Self-gravitating matter in 2D: 4 fermions (2 up, 2 down)

In the 2D continuum, with ħ = G = m = 1, 4 fermions (2 up, 2 down) have H = Σ pᵢ²/2 − Σ 1/rᵢⱼ, with 6 pairs. Bound the lowest energy E at zero total momentum.

Final and intermediate bounds are rounded outwards (lower ones down, upper ones up). Gaps come from the printed bounds.

1. Pairs. Since Σ pᵢ² = Σ (pᵢ − pⱼ)²/4, H is 1/2 of a sum over pairs of −∇² − 2/r, whose lowest even and odd levels are −4 and −4/9. Ignoring the Pauli principle, E ≥ −3·4 = −12.
The swaps of internal states sum to at least the total content (column − row) of the Young diagram with rows 2, 2, which is 1 − 1 = 0. So on average at least 3 pairs are odd in space, and E ≥ −(1/2)(3·4 + 3·(4/9)) = −20/3 ≥ −6.667.

2. Each particle as a nucleus. Following Lévy-Leblond, H = Σᵢ Σⱼ (pⱼ²/6 − 1/(2rᵢⱼ)) over j ≠ i. For each i the other 3 are independent fermions with levels −3/(8n²), where n = 1/2, 3/2, 5/2, … has 1, 3, 5, … orbitals.
For four choices of i they fill the shells as 2, 1, and Σ 1/n² = 2/(1/4) + 1/(9/4) = 76/9.
So E ≥ −(3/8)·(4·(76/9)) = −38/3 ≥ −12.667.

3. A determinant. Fill the unit oscillator's orbitals, labelled by right and left circular quanta: (0,0) (1,0) for both spins. The pair distribution follows from the form factors ⟨a|e^(ik·r)|b⟩, quoted without e^(−x/2), where x = k²/2. Each mode contributes the Laguerre polynomial Lₙ(y) on the diagonal, and the squared modulus (m!/n!)y^(n−m)[Lₘ^(n−m)(y)]² between m < n quanta, with y = x/2. The squared form factors between different orbitals are x/2 for (0,0)(1,0).
The diagonal form factors sum to 4 − x, whose square is 16 − 8x + x².
Exchange removes the sum of all squared moduli, 2 + x²/4 (each spin).
Halving the rest, Σ⟨e^(ik·rᵢⱼ)⟩ = (6 − 4x + x²/4)e^(−x). By Fourier transformation, xʲe^(−x) adds to ⟨rˢ⟩ the Gaussian's value times (−s/2)(1 − s/2)…(j − 1 − s/2).
In Σ⟨1/rᵢⱼ⟩ the powers of x count as 1, 1/2, 3/4 times √(π/2), which gives (6 − 2 + 3/16)·√(π/2) ≥ 5.2482.
No particle can lose a quantum, so the centre of mass is in its ground state, and the relative motion has the oscillator energy 2 + 3 = 5, half of it kinetic.
The best dilation gives E ≤ −5.2482²/10 ≤ −2.754. Jensen's inequality with Σ⟨rᵢⱼ²⟩ = 20 would have given only −6³/(20·10) = −1.08.

Result: −6.667 ≤ E ≤ −2.754. Relative to the trial state's total binding, 2.754, the gaps are 336% (pairs), 142% (even and odd pairs) and 360% (Lévy-Leblond). As bosons in one Gaussian, the 4 would reach −(6·√(π/2))²/6 ≤ −9.424, so the Pauli principle costs at least 2.757.

Second case. With ħ = G = m = 1, 4 fermions with 2, 1 and 1 in three internal states have H = Σ pᵢ²/2 − Σ 1/rᵢⱼ, with 6 pairs.

1. Pairs. Since Σ pᵢ² = Σ (pᵢ − pⱼ)²/4, H is 1/2 of a sum over pairs of −∇² − 2/r, whose lowest even and odd levels are −4 and −4/9. Ignoring the Pauli principle, E ≥ −3·4 = −12.
The swaps of internal states sum to at least the total content (column − row) of the Young diagram with rows 2, 1, 1, which is 1 − 1 − 2 = −2. So on average at least 2 pairs are odd in space, and E ≥ −(1/2)(4·4 + 2·(4/9)) = −76/9 ≥ −8.445.

2. Each particle as a nucleus. Following Lévy-Leblond, H = Σᵢ Σⱼ (pⱼ²/6 − 1/(2rᵢⱼ)) over j ≠ i. For each i the other 3 are independent fermions with levels −3/(8n²), where n = 1/2, 3/2, 5/2, … has 1, 3, 5, … orbitals.
For two choices of i they fill the shells as 3, and Σ 1/n² = 3/(1/4) = 12.
For two choices of i they fill the shells as 2, 1, and Σ 1/n² = 2/(1/4) + 1/(9/4) = 76/9.
So E ≥ −(3/8)·(2·12 + 2·(76/9)) = −46/3 ≥ −15.334.

3. A determinant. Fill the unit oscillator's orbitals, labelled by right and left circular quanta: (0,0) (1,0) for one internal state; (0,0) for two internal states. The squared form factors between different orbitals are x/2 for (0,0)(1,0).
The diagonal form factors sum to 4 − x/2, whose square is 16 − 4x + x²/4.
Exchange removes the sum of all squared moduli, 2 + x²/4 (one internal state) and 1 (each of two internal states).
Halving the rest, Σ⟨e^(ik·rᵢⱼ)⟩ = (6 − 2x)e^(−x).
In Σ⟨1/rᵢⱼ⟩ the powers of x count as 1, 1/2 times √(π/2), which gives (6 − 1)·√(π/2) ≥ 6.2665.
No particle can lose a quantum, so the centre of mass is in its ground state, and the relative motion has the oscillator energy 1 + 3 = 4, half of it kinetic.
The best dilation gives E ≤ −6.2665²/8 ≤ −4.908. Jensen's inequality with Σ⟨rᵢⱼ²⟩ = 16 would have given only −6³/(16·8) ≤ −1.687.

Result: −8.445 ≤ E ≤ −4.908. Relative to the trial state's total binding, 4.908, the gaps are 144% (pairs), 72.1% (even and odd pairs) and 212% (Lévy-Leblond). As bosons in one Gaussian, the 4 would reach −(6·√(π/2))²/6 ≤ −9.424, so the Pauli principle costs at least 0.979.